Raising a 2-RDM bound without knowing the answer: 10 electrons in 7 orbitals of hypofluorous acid with its F–O–H angle at 75°

Hypofluorous acid (FHO, SMILES OF), with its F–O–H angle set to 75°. Bond lengths in Å: O–F 1.38; O–H 0.97. We keep 10 electrons in 7 localized RHF/cc-pVDZ orbitals, and freeze the other 8. Filled in the mean field: 1 = σ(O–H), 2 = σ(O–F), 3 = sp(O), 4 = p(F), 5 = p(O). Empty: 6 = σ*(O–F), 7 = σ*(O–H).

H = Σ h_pq E_pq + ½ Σ (pq|rs)(E_pq E_rs − δ_qr E_ps), where E_pq = a_p†a_q + b_p†b_q, and a and b annihilate up and down electrons. Our bounds are for this finite model, defined by these rounded integrals, with h_pq = h_qp, (pq|rs) = (qp|rs) = (rs|pq) and all others zero. Repulsion integrals under 15 were replaced by their mean field. All energies are in millihartree.
h11 = −6075, h22 = −6187, h33 = −6067, h44 = −4971, h55 = −5832, h66 = −5589, h77 = −4346, h12 = −361, h13 = −339, h16 = −162, h17 = −877, h23 = −249, h26 = −399, h27 = −22, h36 = −173, h45 = −91, h67 = 49
(11|11) = 882, (11|22) = 523, (11|33) = 590, (11|44) = 350, (11|55) = 680, (11|66) = 576, (11|77) = 697, (22|22) = 801, (22|33) = 520, (22|44) = 680, (22|55) = 542, (22|66) = 718, (22|77) = 449, (33|33) = 906, (33|44) = 326, (33|55) = 750, (33|66) = 620, (33|77) = 498, (44|44) = 920, (44|55) = 350, (44|66) = 593, (44|77) = 332, (55|55) = 802, (55|66) = 617, (55|77) = 544, (66|66) = 726, (66|77) = 481, (77|77) = 657
(12|12) = 25, (13|13) = 27, (15|15) = 63, (16|16) = 36, (17|17) = 169, (23|23) = 35, (24|24) = 40, (25|25) = 21, (26|26) = 234, (35|35) = 118, (36|36) = 74, (37|37) = 39, (46|46) = 25, (56|56) = 31, (57|57) = 24, (67|67) = 17
(11|12) = 28, (11|13) = 37, (11|16) = 23, (11|17) = 102, (11|26) = 143, (11|36) = −15, (11|37) = 55, (22|12) = 36, (22|16) = 45, (22|17) = 80, (22|23) = 38, (22|26) = −81, (22|27) = 22, (22|36) = 73, (33|16) = −24, (33|17) = 166, (33|26) = 186, (33|36) = −17, (33|37) = −62, (33|67) = −16, (44|12) = 15, (44|16) = 36, (44|26) = −226, (44|36) = 57, (55|12) = 15, (55|13) = 34, (55|17) = 167, (55|23) = 20, (55|26) = 172, (66|12) = 21, (66|16) = 29, (66|17) = 124, (66|23) = 25, (66|27) = 15, (66|36) = 44, (77|12) = 21, (77|16) = 15, (77|26) = 93, (77|37) = 47
(12|16) = 28, (12|36) = 16, (12|67) = 16, (13|17) = 28, (13|23) = −15, (13|36) = −23, (13|37) = 22, (15|35) = 49, (15|57) = 30, (16|27) = 16, (16|36) = 24, (16|67) = 21, (17|26) = 73, (17|37) = −18, (23|26) = 20, (23|36) = 47, (24|46) = −30, (25|35) = 18, (25|56) = 24, (35|56) = 19, (35|57) = 20, (36|37) = −16

We want a good lower bound on the energy E of the lowest singlet, and will compare with a trial state only at the end. The variational 2-RDM (two-electron reduced density matrix) lower bound, or bootstrap, is a semidefinite program. Its unknowns are the one- and two-body moments (expectation values), and it minimizes ⟨H⟩ under conditions that the true state meets. The moments that it finds, the minimizer, need not be those of any state. They can be taken real, and averaged over spin rotations and the changes of orbitals' signs that leave H unchanged. We start with the sum rules ⟨N⟩ = 10, ⟨E_pq N⟩ = 10⟨E_pq⟩ and ⟨S²⟩ = 0, and with ⟨O†O⟩ ≥ 0 for every O that removes two electrons (the P condition), adds two (Q) or moves one (G). At each step we try further conditions, going on to larger ones, up to a limit, if none gains much. We shortlist them by their results, and from that list keep the cheapest that gains at least three quarters as much as the best.

For orbital 1, say, n1 = E11, m1 = 2 − n1, S1 is its spin, and s1 projects on single occupation. Numbers are computed in floating point unless they are called proved. Proved bounds are rounded outwards. Unproved energies and gains can be off by 1 in their last digit, as we round them so that they add up. Working uses the printed numbers, an expectation value given without working uses the unrounded moments, and a 0 may be a small number rounded.

Step 1. P, Q and G give −33434.885. We show a few of the moments, rounded, in units of 10⁻⁴.
moment | meaning | minimizer
n6 | electrons in σ*(O–F) | 598
m2 | holes in σ(O–F) | 514
n7 | electrons in σ*(O–H) | 272
m2n6 | holes in σ(O–F) times electrons in σ*(O–F) | 1000
m1n7 | holes in σ(O–H) times electrons in σ*(O–H) | 445
n6n7 | electrons in σ*(O–F) times electrons in σ*(O–H) | 189
S1·S2 | spin correlation of σ(O–H) and σ(O–F) | −29
S6·S7 | spin correlation of σ*(O–F) and σ*(O–H) | −27
S1·S7 | spin correlation of σ(O–H) and σ*(O–H) | −17
E62² | a pair from σ(O–F) to σ*(O–F) | −2966
E71² | a pair from σ(O–H) to σ*(O–H) | −1863
E71E62 | electrons from σ(O–H) to σ*(O–H) and from σ(O–F) to σ*(O–F) | −1057

Erdahl's T1 condition is ⟨O†O + OO†⟩ ≥ 0 for any sum O of products of three annihilators. The three-body terms cancel. T2 is like T1, but for products of a creator followed by two annihilators. The negative eigenvalues of the whole T1 matrix, over spin orbitals, add up to −271 in those units, with most weight on products of the orbitals 127 (14%), 266 (12%), 177 (11%) and 167 (9%). Those of T2 add up to −2351, led by 6†17 (5%), 2†17 (5%), 2†26 (4%) and 1†26 (3%).

To find the numbered tests, we scan thousands of simple inequalities at the minimizer, and pick a few that it breaks, favouring short ones with a large estimated gain.

(1) W = 3 S6·S7 − 5 S2·S7 vanishes unless σ*(O–H) has an unpaired electron. If only orbital 6 has one too, W ≥ −9/4, and if only 2 has, W ≥ −5/4. If both have, W is −½ in the quartet and −3 or 4 in the doublets. So W ≥ −3 s7.
⟨3 s7 + 3 S6·S7 − 5 S2·S7⟩ = 3(39) + 3(−27) − 5(15) = −39, which is impossible.

(2) The spin of σ(O–F) can couple to σ*(O–H) only while that holds one electron, and S2·S7 is −¾ in a singlet and ¼ in a triplet. So S2·S7 ≤ ¼ s7.
⟨¼ s7 − S2·S7⟩ = ¼(39) − 15 = −5.25, which is impossible.

T2′ extends T2 by letting each of its two squares add its own single annihilators, on any of the same orbitals, to O. Braces limit O to some orbitals. Three sets in braces give the orbitals for each of O's three factors. Doublet or quartet limits O to that spin. We can ask that a few orbitals have a positive reduced density matrix, with only the electron numbers and spins that the other orbitals can complete. Its higher moments are new unknowns, shared with any other condition on those orbitals. A triangle inequality says that the probabilities of an occupation pattern on three spin orbitals and of its opposite have a nonnegative sum.
A condition's cost is its number of Lagrange multipliers: one for an equation or inequality, and r(r + 1)/2 for each spin block with r rows, which makes 3724 for P, Q and G. Its least eigenvalue is that of its matrix at the current minimizer, in the moments' units, with a row for each distinct product of operators. Its gain is the rise in the bound when we add it and solve again. A density matrix has a row for each allowed state. Higher moments are chosen to make the least eigenvalue as large as possible, even where kept conditions share them.
To search for good orbitals for a type of condition, we estimate the gains of many choices, solve with up to three of the most promising, and list the best. Other candidates may just take the orbitals of a numbered test. In all we solve with 16 conditions, and list 9.
condition | cost | least eigenvalue | gain
density matrix of {2,7} | 15 | −2.6 | 0.037
(2) for every choice of orbitals | 42 | – | 0.049
density matrix of {2,6,7} | 91 | −1.7 | 0.459
T2 on {2,6}†{1,7}{1,3,7} | 157 | −14 | 0.291
density matrices of {1,2,7}, {1,6,7} and {2,6,7} | 273 | −1.8 | 1.208
doublet T1 on {1,7}{3,6,7}{1,2,3,6} | 435 | −18 | 0.475
T1 on {6,7}{1,2,3,6}{1,2,3,7} | 573 | −19 | 0.513
T2′ on {1,2,7} | 606 | −19 | 0.234
all triangle inequalities | 728 | −0.30 | 0.002
We keep the density matrices of {1,2,7}, {1,6,7} and {2,6,7}, and the bound rises to −33433.677.

Step 2. From here on we mostly pick moments that have changed a lot, or that a test below depends on.
moment | meaning | last minimizer | minimizer
m1m2 | holes in σ(O–H) times holes in σ(O–F) | 117 | 83
m1n6 | holes in σ(O–H) times electrons in σ*(O–F) | 171 | 133
S2·S7 | spin correlation of σ(O–F) and σ*(O–H) | 15 | 6
E32 | an electron from σ(O–F) to sp(O) | 64 | 70
E61E63 | electrons from σ(O–H) to σ*(O–F) and from sp(O) to σ*(O–F) | −95 | −201

The negative eigenvalues of T1 add up to −140, led by 266 (16%), 127 (11%), 267 (10%) and 177 (9%). Those of T2 add up to −1449, led by 6†17 (4%), 2†26 (4%), 6†26 (3%) and 2†27 (3%).

We solve with 19 conditions, and list 9.
condition | cost | least eigenvalue | gain
T2′ on {5,6} | 81 | −0.83 | 0.007
T1 on {7}{1,2,3,6}{1,2,3,6,7} | 231 | −4.5 | 0.034
density matrices of {1,2,3}, {1,4,5} and {4,5,6} | 273 | −0.44 | 0.206
T2′ on {1,4,5} | 606 | −3.6 | 0.037
doublet T1 on {1,3,7}{1,2,6,7}{2,3,6,7} | 741 | −9.9 | 0.291
T2 on {2,3,6}†{1,2}{3,6,7} | 837 | −9.9 | 0.348
T1 on {1,2,3,6,7} | 875 | −10 | 0.299
T2′ on {1,2,3,6}†{1,7}{1,2,6,7} | 1921 | −19 | 0.768
T1 on {1,2,7}{1,3,5,6,7}{2,3,5,6,7} | 2143 | −12 | 0.477
We keep T2′ on {1,2,3,6}†{1,7}{1,2,6,7}, and the bound rises to −33432.909.

Step 3.
moment | meaning | last minimizer | minimizer
m1n6 | holes in σ(O–H) times electrons in σ*(O–F) | 133 | 106
m2n7 | holes in σ(O–F) times electrons in σ*(O–H) | 100 | 72
n6n7 | electrons in σ*(O–F) times electrons in σ*(O–H) | 157 | 114
E71 | an electron from σ(O–H) to σ*(O–H) | −243 | −245
E61² | a pair from σ(O–H) to σ*(O–F) | −311 | −382

The negative eigenvalues of T1 add up to −72, led by 266 (24%), 177 (14%), 566 (10%) and 366 (10%). Those of T2 add up to −746, led by 6†17 (4%), 2†26 (4%), 6†26 (3%) and 2†17 (3%).

We solve with 12 conditions, and list 8.
condition | cost | least eigenvalue | gain
density matrix of {1,2,6,7} | 507 | −0.51 | 0.489
T1 on {1,2,7}{1,2,3,6}{1,3,6,7} | 796 | −5.0 | 0.097
T1 on {1,2,7}{1,3,5,6,7}{2,3,5,6,7} | 2143 | −7.3 | 0.223
doublet T1 on {1,2,5,6}{1,3,5,6,7}{2,3,5,6,7} | 2346 | −7.3 | 0.217
T2 on {1,2,3,6}†{6,7}{1,2,3,6,7} | 2486 | −5.5 | 0.319
T2 on {1,2,3,6}†{1,2,6,7}{1,2,3,6,7} | 5476 | −7.4 | 0.750
T2′ on {1,2,3,6}†{1,2,6,7}{1,2,3,6,7} | 6491 | −11 | 0.949
all of T1 | 6958 | −12 | 0.437
We keep T2 on {1,2,3,6}†{1,2,6,7}{1,2,3,6,7}, and the bound rises to −33432.159.

Step 4.
moment | meaning | last minimizer | minimizer
m3 | holes in sp(O) | 70 | 62
m3n7 | holes in sp(O) times electrons in σ*(O–H) | 70 | 56
n6n7 | electrons in σ*(O–F) times electrons in σ*(O–H) | 114 | 95
E75² | a pair from p(O) to σ*(O–H) | −384 | −413
E21E76 | electrons from σ(O–H) to σ(O–F) and from σ*(O–F) to σ*(O–H) | −259 | −252

The negative eigenvalues of T1 add up to −32, led by 266 (29%), 477 (23%), 177 (13%) and 566 (11%). Those of T2 add up to −365, led by 1†47 (6%), 3†47 (4%), 4†13 (3%) and 2†26 (3%).

We solve with 12 conditions, and list 9.
condition | cost | least eigenvalue | gain
density matrix of {4,5,6,7} | 507 | −0.36 | 0.111
T2′ on {4,5,7} | 606 | −1.2 | 0.005
density matrices of {3,4,5,7} and {4,5,6,7} | 1014 | −0.36 | 0.119
quartet T2 on {1,3,4,6,7}†{1,3,4,5,6,7}{2,3,4,5,6,7} | 5565 | −4.2 | 0.173
doublet T1 | 6328 | −5.4 | 0.159
T2′ on {1,2,3,6}†{1,2,6,7}{1,2,3,6,7} | 6491 | −2.3 | 0.199
all of T1 | 6958 | −5.4 | 0.159
T2′ on {1,2,3,5,6,7} | 30201 | −7.7 | 0.638
T2 on {1,2,3,4,5,6,7}†{1,2,3,6,7}{1,2,3,4,6,7} | 35700 | −4.7 | 0.402
We keep T2′ on {1,2,3,5,6,7}, and the bound rises to −33431.521.

Step 5.
moment | meaning | last minimizer | minimizer
m4n7 | holes in p(F) times electrons in σ*(O–H) | 19 | 2
m5n7 | holes in p(O) times electrons in σ*(O–H) | 25 | 9
n6n7 | electrons in σ*(O–F) times electrons in σ*(O–H) | 95 | 56
E51² | a pair from σ(O–H) to p(O) | 46 | 32
E53² | a pair from sp(O) to p(O) | 29 | 24

The whole T1 matrix has hardly any negative part. The negative eigenvalues of T2 add up to −24, led by 3†47 (7%), 1†47 (6%), 5†47 (6%) and 3†57 (4%).

condition | cost | least eigenvalue | gain
all triangle inequalities | 728 | 0 | 0.000
density matrices of {1,4,5,7} and {4,5,6,7} | 1014 | −0.03 | 0.009
doublet T1 | 6328 | −0.28 | 0.004
T2′ on {1,3,4,5,6,7} | 30201 | −0.42 | 0.004
T2 on {1,2,3,4,5,6,7}†{1,2,3,6,7}{1,2,3,4,6,7} | 35700 | −0.14 | 0.001
The last addition has cut the gain of T2 on {1,2,3,4,5,6,7}†{1,2,3,6,7}{1,2,3,4,6,7} from 0.402 to 0.001. We keep the density matrices of {1,4,5,7} and {4,5,6,7}, and the bound rises to −33431.512.

We stop here, as the conditions' gains have become small next to their total so far.

How much is still missing? The bound has risen by 3.373, while the sum of T2's negative eigenvalues, in units of 10⁻⁴, has gone from −2351 to −6. But that sum can't see what T2 itself misses, so a small one doesn't mean a small gap. To know, we need an upper bound.
A configuration lists the number of electrons in each orbital. The upper bound comes from a trial state, here the lowest singlet eigenvector, at −33431.457. Its main configurations, with their weights rounded down, are 2222200 95.9%, 2022220 2.1%, 0222202 0.74%, 1122211 0.33%, 2202220 0.12%, 1212202 0.11%. So the gap was 3.428 and is now 0.055, with 98% of it closed.

These five additions cost 38885. Leaving out each addition in turn would lose 0.002, 0.000, 0.000, 0.516 and 0.009. So T2 on {1,2,3,6}†{1,2,6,7}{1,2,3,6,7}, for one, could now be dropped. For comparison, P, Q and G would leave 2.174 with all of T1 at a cost of 6958, or 0.035 with all of T2′ at a cost of 74781.

For the conditions that we kept, the Lagrange multipliers write H as a constant plus terms with nonnegative expectation values (a sum-of-squares certificate, too long to print). Rounding them and the trial state, checking in exact arithmetic and rounding the result outwards proves −33431.513 ≤ E ≤ −33431.457.
Evaluating the certificate in the trial state shows where the remaining gap is, rounded so as to add up: 0.002 in P, 0.003 in Q, 0.010 in G, 0.036 in T2′ on {1,2,3,5,6,7} and 0.004 in the density matrices of {1,4,5,7} and {4,5,6,7}. The other conditions have under 0.001 each.